Classical Heisenberg spins on the fcc lattice of corners and face centres, with J₁, J₁′, J₂ and J₂′

The infinite fcc lattice of corners and face centres consists of the integer points (x, y, z) with no odd coordinate (type A) or two (type B), with metric R² = x² + y² + z². Each site has a classical unit vector S in three dimensions, and H = Σ J Sᵢ·Sⱼ, counting each pair once, with couplings labelled by symmetry class.

class | R² | example | pairs per site
1 | 2 | (0,0,0) to (1,1,0), A–B | 3
1′ | 2 | (1,1,0) to (1,0,1), B–B | 3
2 | 4 | (−1,1,0) to (1,1,0), B–B, ends share 2 class-1 neighbours | 3/2
2′ | 4 | (0,0,0) to (2,0,0), A–A | 3/4

Bound the ground-state energy per site, E₀, for (J₁, J₁′, J₂, J₂′) = (4, 3, 3, 1), (−10, 11, 2, 8), (3, 1, 1, 2) and (6, 4, 5, 1).

Decimal bounds are rounded outwards (lower ones down, upper ones up). Gaps come from the printed bounds.

The Luttinger–Tisza method relaxes |S| = 1 on every site to ⟨|S|²⟩ = 1 on average. The energy is then a quadratic form in Fourier modes, so E₀ ≥ min λ(k), where λ is the lowest eigenvalue of Λ = ½ Σ J e^(ik·r), summed over the separations r from one sublattice to another. Here k·r = ux + vy + wz, and the sublattices are those of (0,0,0), (0,1,1), (1,0,1) and (1,1,0). The nonzero upper entries are
Λ₁₁ = J₂′(cos 2u + cos 2v + cos 2w)
Λ₁₂ = 2J₁ cos v cos w
Λ₁₃ = 2J₁ cos u cos w
Λ₁₄ = 2J₁ cos u cos v
Λ₂₂ = J₂(cos 2v + cos 2w)
Λ₂₃ = 2J₁′ cos u cos v
Λ₂₄ = 2J₁′ cos u cos w
Λ₃₃ = J₂(cos 2u + cos 2w)
Λ₃₄ = 2J₁′ cos v cos w
Λ₄₄ = J₂(cos 2u + cos 2v)

Symmetric points of the zone, with some exact eigenvalues, are:
k₁ = (0°, 0°, 0°): 2J₂ − 2J₁′ (×2), and two more
k₂ = (90°, 0°, 0°): −2J₁′, 2J₁′, and two more
k₃ = (90°, 90°, 0°): −2J₂, −J₂′, 0 (×2)
k₄ = (90°, 90°, 90°): −3J₂′, −2J₂ (×3)

For (4, 3, 3, 1), in terms of each class's mean C = ⟨Sᵢ·Sⱼ⟩, the energy per site is E = 12C₁ + 9C₁′ + (9/2)C₂ + (3/4)C₂′ ≥ −105/4. A squared sum of the spins a, b, c, … of a cluster is never negative, and averaging it over the cluster's symmetry images constrains these means. Brackets give the classes of its pairs. Elaborate squares can do better than simple ones, but are listed only where they match the best bound from λ.
On the 5-site cluster a (1,0,−1), b (1,−1,0), c (0,0,0), d (1,1,0), e (1,0,1) [ac, bc, cd, ce in class 1; ab, ad, be, de in 1′; ae, bd in 2], L₁ = ⟨|a + b + c + d + e|²⟩ = 5 + 8C₁ + 8C₁′ + 4C₂ ≥ 0.
On the regular octahedron a (1,0,−1), b (1,−1,0), c (0,0,0), d (2,0,0), e (1,1,0), f (1,0,1) [ac, ad, bc, bd, ce, cf, de, df in 1; ab, ae, bf, ef in 1′; af, be in 2; cd in 2′], ⟨|a + b + c + d + e + f|²⟩ = 6 + 16C₁ + 8C₁′ + 4C₂ + 2C₂′, so L₂ = 3 + 8C₁ + 4C₁′ + 2C₂ + C₂′ ≥ 0. So E + 6 = (3/4)L₁ + (3/4)L₂ ≥ 0.
In floating point, λ = −5.2560, −6, −6, −6 at the symmetric points. The least found is −6, at k₂, k₃ and k₄. The eigenvector at (90°, 45°, 45°) would need |S|² = (0, 0, 2, 2) on the sublattices.
Lyons and Kaplan fix ⟨|S|²⟩ on each type of site, so a shift of Λ’s diagonal that sums to zero costs unit spins nothing. Adding −3/4 on A and 1/4 on B lifts the least λ to −23/4, at k₁, k₂, k₃ and k₄. A grid of N steps along each reciprocal period misses at most B(2π/N)²/8, where B sums bounds on Λ's second derivatives in those phases. With B = 39/2, the grid N = 64 (refined only where needed, in interval arithmetic) has the least λ = −23/4, and so proves E₀ ≥ −5.774, in 3 s.
Coplanar spins at azimuth k·r + φ on the site at r (one φ for each sublattice), with k = (0°, 180°, −90°), φ = (0°, 180°, 180°, 0°), all at polar angle 90° (as whenever none is given), have C = (−1/3, −1/3, 1/3, 1/3) and E = −21/4. Coplanar spins with k = (90°, 90°, 90°), φ = (0°, 180°, 0°, 180°) and polar angles (180°, 70.5°, 70.5°, 70.5°) have C = (−0.3338, 0.1114, −0.7771, 1) and E ≤ −5.7499. So −5.774 ≤ E₀ ≤ −5.7499. Relative to the size of the upper bound, the gaps were 357% (bonds), 4.3% (squares) and 0.42% (Lyons–Kaplan, all from the grid and rounding).

For (−10, 11, 2, 8), E = −30C₁ + 33C₁′ + 3C₂ + 6C₂′ ≥ −72.
On the square a (1,0,−1), b (1,−1,0), c (1,1,0), d (1,0,1) [ab, ac, bd, cd in 1′; ad, bc in 2], ⟨|a + b + c + d|²⟩ = 4 + 8C₁′ + 4C₂, so L₃ = 1 + 2C₁′ + C₂ ≥ 0.
On the sites of L₂, ⟨|2c + 2d − a − b − e − f|²⟩ = 12 − 32C₁ + 8C₁′ + 4C₂ + 8C₂′, so L₄ = 3 − 8C₁ + 2C₁′ + C₂ + 2C₂′ ≥ 0.
On a (0,0,0), b (2,0,0), c (1,1,0), d (1,0,1), e (1,2,1), f (1,1,2) [ac, ad, bc, bd in 1; cd, ce, df, ef in 1′; ab in 2′; cf, de in a further class 2″, with R² = 4; ae, af, be, bf in a further class 3, with R² = 6], ⟨|a + b − c − d + e + f|²⟩ = 6 − 8C₁ + 2C₂′ − 4C₂″ + 8C₃, so 3 − 4C₁ + C₂′ − 2C₂″ + 4C₃ ≥ 0. On the octahedron a (0,0,0), b (2,0,0), c (1,1,0), d (1,0,1), e (0,1,1), f (2,1,1) [ac, ad, ae, bc, bd, bf in 1; cd, ce, cf, de, df in 1′; ab in 2′; ef in 2″; af, be in 3], ⟨|2c + 2d + e + f − a − b|²⟩ = 12 − 20C₁ + 24C₁′ + 2C₂′ + 2C₂″ − 4C₃, so 6 − 10C₁ + 12C₁′ + C₂′ + C₂″ − 2C₃ ≥ 0. Adding these two with weights 1 and 2 cancels C₂″ and C₃ and leaves 15 − 24C₁ + 24C₁′ + 3C₂′ ≥ 0, or L₅ = 5 − 8C₁ + 8C₁′ + C₂′ ≥ 0. So E + 45/2 = (21/8)L₃ + (3/8)L₄ + (27/8)L₅ + (15/8)(1 + C₂′) ≥ 0.
Here λ = −18, −22, −8, −24 at the symmetric points. The least found is −24, at k₄. That is weaker than the bound so far. The eigenvector at (90°, 90°, 90°) would need |S|² = (4, 0, 0, 0) on the sublattices.
Adding 3/2 on A and −1/2 on B lifts the least λ to −45/2, at k₂ and k₄.
Coplanar spins with k = (0°, 90°, 0°), φ = (0°, 180°, 0°, 0°) have C = (1/3, −1/3, 1/3, 1/3) and E = −18. Noncoplanar spins with k = (0°, 90°, 0°), φ = (0°, 180°, 0°, 0°) and polar angles (89.1°, 94.2°, 79.9°, 94.2°) have C = (0.3282785, −0.3383198, 0.3369092, 0.3334978) and E ≤ −18.0011. Noncoplanar spins, optimized in the 32-site cell with periods (4,0,0), (0,4,0), (0,0,4) (directions not listed), have C = (0, −1/2, 0, −1) and E = −45/2. So E₀ = −45/2. The gaps were 220% (bonds) and 0 (squares).

For (3, 1, 1, 2), E = 9C₁ + 3C₁′ + (3/2)C₂ + (3/2)C₂′ ≥ −15.
On the sites of L₂, L₆ = ⟨|a + b + c + 2d + e + f|²⟩ = 9 + 24C₁ + 8C₁′ + 4C₂ + 4C₂′ ≥ 0. So E + 27/8 = (3/8)L₆ ≥ 0.
Here λ = −4.3923, −4, −2, −6 at the symmetric points. The least found is −6, at k₄. That is weaker than the bound so far. The eigenvector at (90°, 90°, 90°) would need |S|² = (4, 0, 0, 0) on the sublattices.
Adding 33/8 on A and −11/8 on B lifts the least λ to −27/8, at k₁, k₂, k₃ and k₄.
Collinear spins with k = (180°, 0°, 0°), φ = (0°, 180°, 0°, 0°) have C = (−1, 1, 1, 1) and E = −3. Coplanar spins with k = (90°, 90°, −90°), φ = (0°, 180°, 0°, 180°) and polar angles (180°, 41.4°, 41.4°, 41.4°) have C = (−0.75011, 0.56267, 0.12533, 1) and E ≤ −3.3749. So −27/8 ≤ E₀ ≤ −3.3749. The gaps were 344% (bonds) and 0.0030% (squares, at the level of rounding).

For (6, 4, 5, 1), E = 18C₁ + 12C₁′ + (15/2)C₂ + (3/4)C₂′ ≥ −153/4.
On the sites of L₂, ⟨|2a + b + c + d + e + 2f|²⟩ = 12 + 24C₁ + 16C₁′ + 10C₂ + 2C₂′, so L₇ = 6 + 12C₁ + 8C₁′ + 5C₂ + C₂′ ≥ 0. So E + 39/4 = (3/2)L₇ + (3/4)(1 − C₂′) ≥ 0.
Here λ = −9.2539, −8, −10, −10 at the symmetric points. The least found is −10, at k₃ and k₄. That is weaker than the bound so far. The eigenvector at (90°, 90°, 60°) would need |S|² = (0, 0, 0, 4) on the sublattices.
Adding −3/4 on A and 1/4 on B lifts the least λ to −39/4, at k₁, k₃ and k₄.
Collinear spins with k = (90°, 90°, 90°), φ = (0°, 0°, 180°, 180°) have C = (0, 0, −1, −1) and E = −33/4. Coplanar spins with k = (90°, 90°, 90°), φ = (0°, 0°, 180°, 0°) and polar angles (180°, 70.5°, 70.5°, 70.5°) have C = (−0.333807, 0.111427, −0.777146, 1) and E ≤ −9.7499. So −39/4 ≤ E₀ ≤ −9.7499. The gaps were 292% (bonds) and 0.0010% (squares, at the level of rounding).